The vertical singlet–triplet gap of salicylaldehyde, by partitioning

Salicylaldehyde, C₇H₆O₂, has the SMILES O=Cc1ccccc1O, whose order numbers its heavy atoms. It is held planar, with these (y, z) in Å: O1 (0.17, 3.03), C2 (0.90, 2.03), C3 (0.41, 0.66), C4 (1.32, −0.42), C5 (0.86, −1.73), C6 (−0.52, −1.97), C7 (−1.44, −0.93), C8 (−0.99, 0.40), O9 (−1.89, 1.39), H on O9 (−1.39, 2.25). The other hydrogens lie on the outer bisectors, with C–H = 1.09 Å. Ĥ is the Coulomb Hamiltonian of 8 of its 10 valence π electrons (56 electrons in all are frozen) in 8 orbitals: π₂² π₃² π₄² π₅² of Hartree–Fock (RHF) in 6-31G, and the 4 virtual π combinations closest to the STO-3G space. Its rounded integrals define a finite-basis problem, not the continuum one. Energies are in mEh, with totals counted from E(RHF) = −418.124 Eh. The Fock levels are π₂ −548 (43% on O1), π₃ −492 (22% on C5), π₄ −367 (27% on C3), π₅ −329 (30% on C5), π₆ 124 (29% on C2), π₇ 218 (27% on C8), π₈ 275 (30% on C2) and π₉ 444. Percentages are uncertified weights of orbitals on atoms and, below, of vectors in excitations i → a of the RHF determinant (only the largest are listed). The active orbitals are then relaxed to minimize the mean energy of the two states below (CASSCF), and keep their names.

Bound G = E(triplet) − E(singlet) between the lowest states of each spin in these orbitals (labels in Cs), from growing sets of perturbatively selected configurations. Bounds are rounded outwards. Widths are taken from the printed bounds; other table entries, intermediate steps and diagnostics use unrounded values.

As an exception, the bounds on G come from the printed bounds on the two energies. The Ritz bound U is rounded up.

Each set starts from the heaviest configuration in its spin's lowest state, as found by an untimed diagonalization. The kept configurations give a Ritz bound U, with residual r. Replacing Ĥ's block among the others by anything smaller gives a lower bound, as a small Schur complement. Two choices are a flat floor q, and a scaled diagonal U + κ(D − U), with D each configuration's mean energy. The best q and κ are found from that whole block, and proved by Cholesky factorizations. For small r, the scaled bound is usually about U − e₂/κ, where e₂ = Σr²/(D − U) is the second-order correction.

The singlet (1764 ¹A′ states) starts from RHF's occupations. Its largest second-order terms are 8.06 (π₅² → π₇²), 7.66 (π₄ π₅ → π₆ π₇) and 4.86 (π₄ π₅ → π₇ π₈). With a residual norm of 252.15 and q = 88, the flat bound is 45.15 − √(42.85² + 252.15²) ≈ −210.7.
kept | ms | U | ‖r‖ | q | flat bound | e₂ | κ | scaled bound | state that limits κ
1 | 1700 | 2.4 | 252 | 88 | −210.7 | 76.2 | 0.18 | −183.2 | 37% π₅ → π₆
7 | 1900 | −20.4 | 229 | 93 | −205.4 | 52.7 | 0.23 | −164.5 | 33% π₅ → π₆
29 | 1700 | −55.5 | 165 | 104 | −177.8 | 25.2 | 0.29 | −133.4 | 27% π₅ → π₆
107 | 1500 | −78.1 | 94.4 | 250 | −111.9 | 5.61 | 0.49 | −91.1 | 4.8% π₄ → π₇
313 | 2100 | −82.8 | 61.8 | 361 | −93.9 | 2.18 | 0.54 | −87.4 | 3.3% π₂ π₅² → π₆² π₇
795 | 3200 | −85.10 | 25.7 | 539 | −86.33 | 0.324 | 0.66 | −85.64 | 3.8% π₂ π₄² π₅² → π₆² π₇ π₈ π₉
With 313 kept, the scaled bound is 1.9 under the uncertified −85.474, and the flat one 8.4. Plain U − e₂ is no bound: with 1 kept it gives −73.8, above that −85.474.

The triplet (2352 ³A′ states) starts from π₄ → π₆. Left outside is a state that is 56% π₅ → π₆, too low for a useful κ. With a residual norm of 250.54 and q = 74, the flat bound is 135.50 − √(61.50² + 250.54²) ≈ −122.5.
kept | ms | U | ‖r‖ | q | flat bound | e₂ | κ | scaled bound | state that limits κ
1 | 3400 | 197.1 | 251 | 74 | −122.5 | – | – | – | 56% π₅ → π₆
7 | 4200 | 152.1 | 254 | 180 | −94.3 | 91.4 | 0.07 | −81.1 | 25% π₃ → π₇
33 | 5700 | 112.3 | 214 | 246 | −58.4 | 49.2 | 0.27 | −17.2 | 20% π₃ → π₇
131 | 5300 | 78.3 | 153 | 303 | −24.2 | 20.4 | 0.37 | 17.8 | 25% π₄ π₅ → π₆²
399 | 4700 | 59.3 | 94.5 | 395 | 24.1 | 5.94 | 0.52 | 46.1 | 4.9% π₂ π₃ π₄ π₅ → π₆² π₇²
1058 | 7700 | 53.3 | 44.2 | 799 | 50.2 | 1.07 | 0.62 | 51.3 | 11% π₂ π₄ π₅² → π₆² π₇ π₉
With 399 kept, the scaled bound is 5.9 under the uncertified 51.988, and the flat one 28. Plain U − e₂ is no bound: with 7 kept it gives 60.7, above that 51.988. Ignoring the signs outside the kept 399, as Gershgorin's discs do, would cut κ from 0.52 to −1.21.

Row by row, with the better lower bound, G lies in [−124.9, 380.3], [−60.7, 316.6], [38.3, 245.7], [95.9, 169.4], [128.9, 146.7] and [136.40, 138.94]. The last is [3.711, 3.781] eV, with a width of 1.8% of the uncertified |G| = 137.5 mEh. In this space the singlet is lower, as row 3 is the first to show.